Klein–Gordon levels of a spinless particle in a half-screened charge, from both sides

In the continuum in three dimensions (ħ = c = 1, unit mass), (E − V)²ψ = (1 − ∇²)ψ with V = −0.6(1 + e^(−r))/r. The less singular solution is taken at r = 0. Bound the lowest positive E for ℓ = 1, ℓ = 2 and ℓ = 3. Errors are relative to the binding energy 1 − E.

Bounds are rounded outwards (lower ones down, upper ones up). Errors come from the printed numbers.

In each sector, and for any φ(r), completing a square gives 1 − ∇² ≥ M = 1 + φ′ + (2ℓ + 2)φ/r − φ². A solution needs (E − V)² ≥ M somewhere, and V ≤ 0, so E ≥ inf L with L = V + √M. From above, a trial energy E < 1 is at or above the level once ⟨(E − V)²⟩ ≥ 1 + ⟨p²⟩ in some state, so any reduced radial function u gives E ≤ ⟨V⟩ + √(1 + ⟨p²⟩ − ⟨V²⟩ + ⟨V⟩²). From a simple start, and with coefficients from convex optimization, each step adds the term that does best and can be rounded and proved in interval arithmetic, with near ties going to the shorter formula. A few of the others, picked by rank, are compared with it, using unrounded and uncertified optima. The tables give L at a few radii, the lower bound's error, and the time to round and prove it. Errors are measured from the middle of a validated node count's interval.

Take ℓ = 1. As V ≥ −1.2/r, N = ½ + √(2.25 − 1.44) ≈ 1.40000 gives E ≥ N/√(N² + 1.44) ≥ 0.759 (355%).
1. With φ = 0.61/r + 0.27, M = 1.4579/r² + 0.7506/r + 0.9271 and L ≥ 0.9448, tightest at r ≈ 5.1.
2. Adding r/√(100 + r²) removes 87% of the error. That gain would be 97% as large with r e^(−0.05r) and 51% with e^(−0.05r). With φ = 0.67/r + 0.2203 + 0.09r/√(100 + r²), M = 1.5611/r² + 0.585998/r + 0.95146791 + 0.3294/√(100 + r²) − 0.039654r/√(100 + r²) − 0.0081r²/(100 + r²) − 0.09r²/(100 + r²)^(3/2) and L ≥ 0.9467, tightest at r ≈ 1.3 and 5.3.
3. Adding r/√(4 + r²) removes 56% of the error. That gain would be 73% as large with e^(−r) and 31% with r/(0.2 + r). With φ = 0.6/r + 0.302 + 0.0815r/√(100 + r²) − 0.071r/√(4 + r²), φ′ + 4φ/r = 1.8/r² + 1.208/r + 0.326(125 + r²)/(100 + r²)^(3/2) − 0.284(5 + r²)/(4 + r²)^(3/2) and L ≥ 0.94686, tightest at r ≈ 4.7 and 17.
4. Adding r e^(−0.5r) removes 57% of the error. That gain would be 95% as large with e^(−0.1r) and 49% with 1/(2 + r). With φ = 0.6/r + 0.31 + 0.072r/√(100 + r²) − 0.07183r/√(4 + r²) − 0.0066r e^(−0.5r), φ′ + 4φ/r = 1.8/r² + 1.24/r + 0.288(125 + r²)/(100 + r²)^(3/2) − 0.28732(5 + r²)/(4 + r²)^(3/2) + 0.0033(r − 10)e^(−0.5r) and L ≥ 0.946932, tightest at r ≈ 5.2 and 12.
A node count gives 0.9469854 < E < 0.9469855.
step | L(1) | L(3.2) | L(6) | L(9.9) | L(20) | error | time
1 | 0.9500 | 0.9468 | 0.9451 | 0.9482 | 0.9540 | 4.1% | 50 ms
2 | 0.94767 | 0.94713 | 0.94673 | 0.94682 | 0.94685 | 0.54% | 0.1 s
3 | 0.94691 | 0.94704 | 0.94693 | 0.94703 | 0.94689 | 0.24% | 0.2 s
4 | 0.947694 | 0.947028 | 0.946941 | 0.946946 | 0.947169 | 0.10% | 0.3 s
u = r² e^(−0.38r) has ⟨p²⟩ = 0.1444, ⟨V⟩ ≈ −0.11796 and ⟨V²⟩ ≈ 0.02048, so the root is about 1.06669 and E ≤ 0.9488 (3.4%). u = r^1.44 e^(−0.287r) has ⟨p²⟩ ≈ 0.1655169, ⟨V⟩ ≈ −0.1261291 and ⟨V²⟩ ≈ 0.0297874, so the root is about 1.0731440 and E ≤ 0.947015 (0.056%). The Schrödinger level, near 0.95281 with its rest mass, is too high by about 11%.

Take ℓ = 2. As V ≥ −1.2/r, N = ½ + √(6.25 − 1.44) ≈ 2.69317 gives E ≥ N/√(N² + 1.44) ≥ 0.9134 (324%).
1. With φ = 0.31/r + 0.19, M = 1.4539/r² + 1.0222/r + 0.9639 and L ≥ 0.97906, tightest at r ≈ 14.
2. Adding r/(4 + r²) removes 98% of the error. That gain would be 96% as large with r/√(100 + r²). With φ = 0.376/r + 0.20103 − 0.3006r/(4 + r²), M = 1.738624/r² + 1.05500544/r + 0.9595869391 − 1.8781488/(4 + r²) + 0.120859236r/(4 + r²) + 0.51083964r²/(4 + r²)² and L ≥ 0.979584, tightest at r ≈ 13 and ∞.
3. Adding r/(100 + r²) removes 73% of the error. That gain would be 97% as large with r/√(25 + r²). With φ = 0.43/r + 0.2008 − 0.3662r/(4 + r²) + 0.01815r/(100 + r²), φ′ + 6φ/r = 2.15/r² + 1.2048/r − 0.3662(28 + 5r²)/(4 + r²)² + 0.09075(140 + r²)/(100 + r²)² and L ≥ 0.9795929, tightest at r ≈ 10 and 19.
A node count gives 0.979596239 < E < 0.979596240.
step | L(5) | L(10) | L(16) | L(24) | L(40) | error | time
1 | 0.98666 | 0.97954 | 0.97910 | 0.97950 | 0.98017 | 2.6% | 40 ms
2 | 0.979824 | 0.979593 | 0.979586 | 0.979590 | 0.979590 | 0.060% | 0.2 s
3 | 0.9796218 | 0.9795930 | 0.9795933 | 0.9795936 | 0.9796003 | 0.016% | 0.2 s
u = r³ e^(−0.21r) has ⟨p²⟩ = 0.0441, ⟨V⟩ ≈ −0.0420281 and ⟨V²⟩ ≈ 0.0021267, so the root is about 1.0216358 and E ≤ 0.979608 (0.058%). u = r^2.89 e^(−0.199r) has ⟨p²⟩ ≈ 0.042684983, ⟨V⟩ ≈ −0.041343879 and ⟨V²⟩ ≈ 0.002074579, so the root is about 1.020940606 and E ≤ 0.97959673 (0.0024%).

Take ℓ = 3. As V ≥ −1.2/r, N = ½ + √(12.25 − 1.44) ≈ 3.78786 gives E ≥ N/√(N² + 1.44) ≥ 0.9533 (311%).
1. With φ = 0.213/r + 0.146, M = 1.445631/r² + 1.105804/r + 0.978684 and L ≥ 0.98853, tightest at r ≈ 27.
2. Adding r/(1 + r²) removes 99% of the error. That gain would be 94% as large with r/(1 + r). With φ = 0.57/r + 0.150254 − 0.5182r/(1 + r²), M = 3.6651/r² + 1.03074244/r + 0.977423735484 − 4.073052/(1 + r²) + 0.1557232456r/(1 + r²) + 0.76786876r²/(1 + r²)² and L ≥ 0.9886474, tightest at r ≈ 24 and ∞.
3. Adding r/(25 + r²) removes 95% of the error. That gain would be 84% as large with r/√(25 + r²). With φ = 1.04/r + 0.15024 − 1.0306r/(1 + r²) + 0.042723r/(25 + r²), φ′ + 8φ/r = 7.28/r² + 1.20192/r − 1.0306(9 + 7r²)/(1 + r²)² + 0.042723(225 + 7r²)/(25 + r²)² and L ≥ 0.988648717, tightest at r ≈ 14 and 33.
A node count gives 0.988648791 < E < 0.988648793.
step | L(10) | L(20) | L(28) | L(40) | L(60) | error | time
1 | 0.99058 | 0.98862 | 0.98853 | 0.98861 | 0.98876 | 1.0% | 50 ms
2 | 0.9886952 | 0.9886477 | 0.9886475 | 0.9886478 | 0.9886479 | 0.012% | 0.2 s
3 | 0.98865088 | 0.988648782 | 0.988648730 | 0.988648735 | 0.988648855 | 0.00066% | 0.3 s
u = r⁴ e^(−0.15r) has ⟨p²⟩ = 9/400 = 0.0225, ⟨V⟩ ≈ −0.02250018 and ⟨V²⟩ ≈ 0.00057861, so the root is about 1.01115164 and E ≤ 0.9886515 (0.024%). u = r^3.95 e^(−0.15r) has ⟨p²⟩ ≈ 0.0230737479, ⟨V⟩ ≈ −0.0227850223 and ⟨V²⟩ ≈ 0.0005944348, so the root is about 1.0114338685 and E ≤ 0.988648847 (0.00048%).

Without the node counts, the best bounds above put the steps from one of these levels to the next between 0.032577 and 0.032665, and between 0.0090519 and 0.0090560.